A Delsarte–Yudin test of the harmonic frame {0, 1, 3, 13, 18} modulo 24 as a ground state of 1/r² on ℂP⁴

N = 24 pure states of a system with 5 levels act as classical particles. Unit vectors x and y have the distance r = √(1 − |⟨x,y⟩|²). The energy E sums 1/r² over all 276 pairs, and E₀ is its minimum. The candidate is the states with amplitudes ω^(ja)/√5, where ω = exp(2πi/24), a runs over 0, 1, 3, 13, 18, and j = 0, …, 23.

Bounds are rounded outwards (lower ones down, upper ones up). Unlike other decimals, differences from a bound (also as percentages) use its printed value, and shares of the slack are rounded so that they add up.

Among the a, the differences 1, 2, …, 12 modulo 24 occur 1, 1, 1, 0, 1, 1, 1, 0, 1, 1, 1, 2 times. So |Σ ω^(ja)|² = 3, 7, 3, 7, 3, 1, 3, 7, 3, 7, 3, 1 for j = 1, …, 12, and dividing by 25 gives the squared overlaps.

With t = |⟨x,y⟩|², a pair has f(t) = 1/(1 − t). The zonal polynomials of ℂP⁴ are P₁ = (5t − 1)/4, P₂ = (21t² − 12t + 1)/10, P₃ = (84t³ − 84t² + 21t − 1)/20, P₄ = (330t⁴ − 480t³ + 216t² − 32t + 1)/35, P₅ = (1287t⁵ − 2475t⁴ + 1650t³ − 450t² + 45t − 1)/56, … Decimals are calculated from unrounded values, and then rounded.
t | partners n | f | P₁ | P₂ | P₃ | P₄ | P₅
1/25 | 3 | 25/24 | −1/5 | 173/3125 | −1129/78125 | 2791/2734375 | 0.0032035
3/25 | 12 | 25/22 | −1/10 | −43/3125 | 3559/156250 | −0.014017 | 0.0051787
7/25 | 8 | 25/18 | 1/10 | −223/3125 | 1081/156250 | 36391/2734375 | −0.0081600
So E/N = ½ Σ n f = 22075/1584. The candidate's structure factors S_k = 1 + Σ n P_k are S₁ = 0, S₂ = 1344/3125, S₃ = 100416/78125, S₄ = 367704/390625, S₅ = 550416/546875, so it's a 1-design. Any configuration's S_k are sums of squares, and for h = Σ c_k P_k,
2E/N = 24c₀ − h(1) + Σ n (f − h) + Σ_(k≥1) c_k S_k.
A bound needs h ≤ f and c₁, c₂, … ≥ 0.

Interpolating f at its own 1/25, 1/25, 3/25, 3/25, 7/25, 7/25 gives Newton coefficients 25/24, 625/576, 15625/12672, 390625/278784, 1.94608, 2.70288, and h = 1.32406 + 1.84684 P₁ + 1.90659 P₂ + 1.35305 P₃ + 0.585688 P₄ + 0.117608 P₅. It proves E₀/N ≥ 12.321, and misses the candidate by (c₂S₂ + c₃S₃ + c₄S₄ + c₅S₅)/2 ≈ 1.6.

With S₁ = 0 the 23 partners have the mean t = 19/115, so Jensen's inequality suggests a tangent nearby. At t = 1/6, f = 6/5 and f′ = 36/25, so the tangent is h = 156/125 + (144/125) P₁. The slack f − h = (36/25)(t − 1/6)²/(1 − t) is nonnegative on [0, 1). Hence E₀/N ≥ (24c₀ − h(1))/2 = (24 × 156/125 − 12/5)/2, and
13.776 ≤ E₀/N ≤ 13.937.

These bounds differ by 0.161, which is 12% of the 1.40 saved over random positions. Of the slack, 22.5% comes from t = 1/25, 13.4% from t = 3/25 and 64.1% from t = 7/25. The candidate is not a ground state: numerical descent reaches a verified E/N ≤ 13.782, which is below the candidate's E/N by 0.154, or 96% of the gap. So 13.776 ≤ E₀/N ≤ 13.782.